Six particles with anharmonic springs: the lowest level of each permutation symmetry

Six particles of equal mass move in the three-dimensional continuum at zero total momentum, with H = Σpᵢ²/2m + Σv(rᵢⱼ) over 15 pairs and v(r) = r² + 0.1 r⁴. Units are ħ = m = 1. Functions of their positions are sorted by Young diagrams, from the symmetric [6] to the antisymmetric [1,1,1,1,1,1]. Bound the bottom E of the spectrum for each diagram. Which orderings follow?

Bounds and ranges are rounded outwards (lower ends down, upper ends up). Gaps come from the printed numbers.

Pairs. At zero total momentum H is the sum over pairs of ap² + v with a = 2/6 (Hall–Post), so an even pair is above that operator's lowest even level, and an odd pair above its lowest odd one. These are at least 1.841 and 3.133. On average, even pairs outnumber odd ones by the diagram's content, Σ(column − row).
Stars. H is also half the sum, over each choice of a central particle, of the others moving independently around it in ap² + v with a = 1/5 (Lévy-Leblond). They must fill its levels as if each column of the diagram were one kind of fermion. Let Fₙ be the sum of the lowest n states; labels such as 1p count the levels within a partial wave. A column of length n then contributes [(6 − n)Fₙ + nFₙ₋₁]/2. The lowest states are at or above 1.409 (1s), 2.388 (1p ×3) and 3.397 (1d ×5).
diagram | content | even, odd pairs | pairs: E ≥
[6] | 15 | 15, 0 | 27.61
[5,1] | 9 | 12, 3 | 31.49
[4,2] | 5 | 10, 5 | 34.07
[4,1,1] | 3 | 9, 6 | 35.36
[3,3] | 3 | 9, 6 | 35.36
[3,2,1] | 0 | 7.5, 7.5 | 37.30
[3,1,1,1] | −3 | 6, 9 | 39.24
[2,2,2] | −3 | 6, 9 | 39.24
[2,2,1,1] | −5 | 5, 10 | 40.53
[2,1,1,1,1] | −9 | 3, 12 | 43.11
[1,1,1,1,1,1] | −15 | 0, 15 | 46.99
Stars beat pairs for none of these; for [1,1,1,1,1,1] they give 3 F₅ ≥ 35.91.

Upper bounds come from one determinant for each column, a product that has exactly that symmetry because the columns fill nested sets of oscillator orbitals, the lowest being exp(−r²/2s), filled in the order x, y, z, xx, xy, xz, yy, …. With Q quanta, their internal kinetic energy is (Q + 7.5)/2s, and their potential energy is a sum of Talmi integrals Iₖ, the means of v in the densities r²ᵏ exp(−r²/2s). As v is convex in r², any tangent α + λr² lies below it, and that solvable problem bounds E from the same side (envelope theory). The gap to the best lower bound is relative to the trial state's kinetic energy.
diagram | Q | ⟨V⟩ | s | E ≤ | envelope: E ≥ | gap
[6] | 0 | 15I₀ | 0.257 | 27.65 | 27.02 | 0.27%
[5,1] | 1 | 12I₀ + 3I₁ | 0.255 | 31.53 | 30.77 | 0.24%
[4,2] | 2 | (39/4)I₀ + (9/2)I₁ + (3/4)I₂ | 0.252 | 35.45 | 34.54 | 4.8%
[4,1,1] | 2 | 9I₀ + 6I₁ | 0.253 | 35.41 | 34.54 | 0.27%
[3,3] | 3 | (33/4)I₀ + (9/2)I₁ + (9/4)I₂ | 0.25 | 39.40 | 38.36 | 5.0%
[3,2,1] | 3 | 7I₀ + 7I₁ + I₂ | 0.25 | 39.34 | 38.36 | 4.7%
[3,1,1,1] | 3 | 6I₀ + 9I₁ | 0.251 | 39.29 | 38.36 | 0.24%
[2,2,2] | 4 | 5I₀ + 8I₁ + 2I₂ | 0.249 | 43.26 | 42.20 | 4.6%
[2,2,1,1] | 4 | (17/4)I₀ + (19/2)I₁ + (5/4)I₂ | 0.249 | 43.22 | 42.20 | 4.4%
[2,1,1,1,1] | 5 | (23/8)I₀ + (95/8)I₁ − (19/8)I₂ + (21/8)I₃ | 0.246 | 47.30 | 46.07 | 4.8%
[1,1,1,1,1,1] | 7 | (29/2)I₁ − 5I₂ + (11/2)I₃ | 0.243 | 55.33 | 53.89 | 4.8%

What follows. The bounds order 50 of the 55 pairs of diagrams, through chains of these steps: [6] is below [5,1]; [5,1] is below [4,2] and [4,1,1]; [4,2] and [4,1,1] are below [3,3], [3,2,1] and [3,1,1,1]; [3,3], [3,2,1] and [3,1,1,1] are below [2,2,2] and [2,2,1,1]; [2,2,2] and [2,2,1,1] are below [2,1,1,1,1]; [2,1,1,1,1] is below [1,1,1,1,1,1]. Among them are [4,1,1] < [3,3] and [3,1,1,1] < [2,2,2], where neither diagram comes from the other by moving boxes downwards. The step from [6] to [5,1] costs between 3.840 and 3.920.